Partition function of an Ising spin glass on a bipyramid over an 8-gon

Spins σ = ±1 on sites a to j have H = −ΣJσσ′ over 24 bonds.
J = 1: ad, ah, bi, cd, de, ej, gj, hi
J = −1: ab, ae, ag, ai, bc, cj, dj, ef, fj, hj, ij
J = 3: gh
J = −3: ac, af, bj, fg
Bound ln Z at kT = 4.

Bounds are rounded outwards (lower ones down, upper ones up), and the gaps between them come from the printed numbers.

As a trial state, keep only the tree ac, af, bj, de, ej, fg, fj, gh, ij. Correlations multiply along it, with t₁ = tanh(1/4) = 0.2449 and t₃ = tanh(3/4) = 0.6351, so the other bonds' J⟨σσ⟩ are: ab via fj, t₁t₃²; ad via fje, t₁³t₃; ae via fj, −t₁²t₃; ag via f, −t₃²; ah via fg, t₃³; ai via fj, t₁²t₃; bc via jfa, −t₁t₃³; bi via j, t₁t₃; cd via afje, −t₁³t₃²; cj via af, t₁t₃²; dj via e, −t₁²; ef via j, t₁²; gj via f, t₁t₃; hi via gfj, −t₁²t₃²; hj via gf, −t₁t₃². Gibbs–Bogoliubov adds (2t₁t₃ − t₃² + t₁t₃² + t₃³ + t₁³t₃ − t₁²t₃² − t₁t₃³ − t₁³t₃²)/T to 10 ln 2 + 5 ln cosh(3/4) + 4 ln cosh(1/4), so ln Z ≥ 8.391. Retuning the tree's correlations gives 8.440, with fj moving most, to −0.47.

If a random tree contains each bond with probability ρ, then H is the mean of tree models with couplings J/ρ, and convexity bounds ln Z from above. With the three trees
ab, bj, cd, cj, ef, fg, gj, hi, hj
af, ah, ai, bc, bj, de, ej, fg, fj
ac, ad, ae, af, ag, bi, dj, gh, ij
equally likely, ln Z ≤ 10 ln 2 + (19/3) ln cosh(3/4) + (2/3) ln cosh(9/4) + 2 ln cosh(9/8) ≤ 10.677. Weighting all spanning trees by Π|J| makes ρ = |J| times the effective resistance: it runs from about 0.23 on ag to about 0.65 on gh. The unrounded values give 10.575.

Any n sites can hold Σρ ≤ n − 1, and within that limit the best ρ evens out |J|/ρ. Taking the densest part each time, and then contracting it, gives the bonds among a, b, c, f, g, h, i, j, with Σ|J| = 27 for seven tree bonds; then the rest, with Σ|J| = 7 for two tree bonds. So ln Z ≤ 10 ln 2 + 7 ln cosh(27/28) + 2 ln cosh(7/8) ≤ 10.464, whatever the signs.

Splitting Z by the relative signs of some spins merges them into one, which feels the sum of their fields. Each line bounds one branch's ln Z with its own best ρ, after any constant ΣJσσ′/T among the merged spins.
a = j: field −4b − 4c − 4f − 2i; 9 ln 2 + 2 ln cosh(9/8) + ln cosh(1) + 3 ln cosh(5/6) + 2 ln cosh(3/8) ≤ 8.814
a = −j: field 2b − 2c + 2d − 2e − 2f − 2g + 2h; 9 ln 2 + 3 ln cosh(1) + 4 ln cosh(3/4) + ln cosh(1/2) ≤ 8.693
a = j = c: field −5b + d − 4f − 2i; −1 + 8 ln 2 + ln cosh(5/4) + ln cosh(1) + 3 ln cosh(5/6) + 2 ln cosh(3/8) ≤ 6.692
a = j = −c: field −3b − d − 4f − 2i; 1 + 8 ln 2 + ln cosh(1) + 4 ln cosh(13/16) + 2 ln cosh(3/8) ≤ 8.313
a = −j = c: field b + 3d − 2e − 2f − 2g + 2h; −1/2 + 8 ln 2 + 3 ln cosh(1) + 2 ln cosh(7/8) + 2 ln cosh(3/8) ≤ 7.169
a = −j = −c: field 3b + d − 2e − 2f − 2g + 2h; 1/2 + 8 ln 2 + 3 ln cosh(1) + 2 ln cosh(3/4) + 2 ln cosh(1/2) ≤ 8.104
The table sums Z over these branches and those of further splits, giving each its own retuned tree for the lower bound. The spins are picked greedily for the upper bound, in an untimed search. Gaps are relative to ln Z − 10 ln 2, which by enumeration is 1.692.
spins merged | ln Z ≥ | ln Z ≤ | gap | time
aj | 8.515 | 9.449 | 55% | 0.08 s
ajc | 8.533 | 9.158 | 37% | 0.1 s
ajcg | 8.565 | 8.891 | 19% | 0.2 s
ajcgi | 8.590 | 8.739 | 8.8% | 0.3 s
ajcgie | 8.622 | 8.623 | 0.059% | 0.05 s

Of 16 rings of 3 bonds, 10 are frustrated; of 44 rings of 4 bonds, 24 are frustrated. Enumeration gives the levels −20 (×6), −16 (×30), −12 (×60), −8 (×138), … and ln Z = 8.623. Bethe's choice ρ = 1 gives 8.810, which the bounds already show to be too high. At other temperatures, without branching, ln Z is bounded as follows.
T | tree ≥ | exact | reweighted ≤
16 | 7.02 | 7.05 | 7.19
8 | 7.31 | 7.39 | 7.91
2 | 12.24 | 12.45 | 17.90
1 | 21.63 | 21.88 | 34.70